Barta's bound for the Heisenberg model on a 15-site fragment of the square lattice

For 15 spins 1/2, H = Σ Sᵢ·Sⱼ over 20 bonds: the path 6–7–…–10, the path 11–12–…–15, 1–3, 2–5, 3–4, 3–7, 4–5, 4–8, 5–9, 6–11, 7–12, 8–13, 9–14, 10–15. Bound the lowest energy E with total Sᶻ = 1/2, and the step from E to the lowest energy with Sᶻ = 3/2.

Bounds are rounded outwards (lower ones down, upper ones up) unless marked “about”. Errors and the step's range come from the printed bounds.

Rotating the sublattice {3,5,6,8,10,12,14} by π about z (Marshall) makes every exchange element −1/2, so E ≥ min Hψ/ψ for any ψ > 0 on the 6435 configurations with 7 spins down. By Lieb–Mattis the ground state has spin (8 − 7)/2 = 1/2, so E is its energy. If a counts antiparallel bonds, ψ = 1 has Hψ/ψ = 5 − a. As a is at most 20 and averages 20×2×7×8/(15×14) = 32/3, −15 ≤ E ≤ −5.666.

Take ψ = tᵃ with t = 1.29. Exchanging an antiparallel bond's spins adds −½t^(the change in a) to the diagonal energy. The worst configuration at each a:
a | configurations | down spins of the worst | Hψ/ψ
20 | 1 | {3,5,6,8,10,12,14} | −5 − ½(4t⁻² + 2t⁻³ + 6t⁻⁴ + 6t⁻⁵ + 2t⁻⁶) ≥ −8.808
19 | 2 | {1,4,7,9,11,13,15} | −4.5 − ½(4t⁻² + 3t⁻³ + 5t⁻⁴ + 5t⁻⁵ + 2t⁻⁶) ≥ −8.221
18 | 6 | {2,3,6,8,10,12,14} | −4 − ½(t² + 5t⁻² + 4t⁻³ + 4t⁻⁴ + 3t⁻⁵ + t⁻⁶) ≥ −8.517
17 | 21 | {3,5,7,9,11,13,15} | −3.5 − ½(4 + 6t⁻² + 5t⁻³ + 2t⁻⁴) ≥ −8.829
16 | 66 | {3,5,7,10,11,13,14} | −3 − ½(t + 3 + 2t⁻¹ + 7t⁻² + 3t⁻³) ≥ −8.723
15 | 138 | {3,4,5,6,10,12,14} | −2.5 − ½(t⁵ + 2 + 2t⁻¹ + 6t⁻² + 4t⁻³) ≥ −8.796
14 | 337 | {3,5,6,7,10,12,14} | −2 − ½(t⁶ + 4 + t⁻¹ + 5t⁻² + 3t⁻³) ≥ −8.893
13 | 593 | {2,3,7,8,9,11,14} | −1.5 − ½(t² + 5t + 5 + t⁻¹ + t⁻²) ≥ −8.746
12 | 957 | {3,5,9,10,11,12,14} | −1 − ½(t⁶ + t² + t + 5 + 2t⁻¹ + 2t⁻²) ≥ −8.658
11 | 1250 | {1,5,7,8,9,10,12} | −0.5 − ½(t⁵ + 2t² + 4t + 4) ≥ −8.531
10 | 1212 | {2,3,6…10} | −½(t⁵ + 2t³ + 2t² + 2t + 3) ≥ −8.387
9 | 923 | {1,5,6,9,10,11,14} | 0.5 − ½(t⁶ + t⁴ + t³ + 3t² + 2 + t⁻¹) ≥ −8.146
8 | 565 | {4,5,8,9,11,13,14} | 1 − ½(t⁶ + 2t⁴ + t³ + 2t² + 1 + t⁻¹) ≥ −7.699
7 | 242 | {1,2,11…15} | 1.5 − ½(3t⁵ + 4t²) ≥ −7.187
6 | 85 | {3,6,7,10,11,12,15} | 2 − ½(t⁶ + 2t⁴ + t³ + t² + 1) ≥ −5.479
5 | 31 | {1,3,4,7,8,12,13} | 2.5 − ½(t⁶ + 3t⁴ + t³) ≥ −5.032
4 | 6 | {1,2,3,6,7,11,12} | 3 − ½(t⁶ + 2t⁴ + t²) ≥ −2.906
So E ≥ −8.893. Raising t worsens the row a = 14, and lowering it a = 17. Numerically, those values of a hold 14% and 9.9% of the true state's weight.

For comparison, H is the sum of the stars of 2, 3 and 4 bonds around {3,5,6,8,10,12,14}, with the minima −(2 + 2)/4, −(3 + 2)/4 and −(4 + 2)/4, so E ≥ −2×1 − 4×1.25 − 1.5 = −8.5.

The eigenvector certifies −7.81222 ≤ E ≤ −7.81221. Barta's and Rayleigh's bounds, each optimized, with parameters counted after symmetry and errors relative to that upper end:
  tᵃ (1 parameter): −8.862 (13%) and −7.342 (6.0%)
  a factor per bond and site (19 parameters, 0.2 s): −8.351 (6.9%) and −7.581 (3.0%)
  + pairs at distance 2 (35 parameters, 0.6 s): −8.227 (5.3%) and −7.734 (1.0%)
  + all pairs (56 parameters, 1 s): −8.117 (3.9%) and −7.771 (0.53%)
Rayleigh's best t is about 1.422, and at its unrounded value Barta's bound is about −11.5.

With 6 spins down, such functions give [−7.537, −7.151]. So by them alone the step lies between −7.537 + 7.771 = 0.234 and −7.151 + 8.117 = 0.966. That sector's eigenvector certifies [−7.18050, −7.18049], and the two eigenvectors narrow the difference to [0.63171, 0.63173].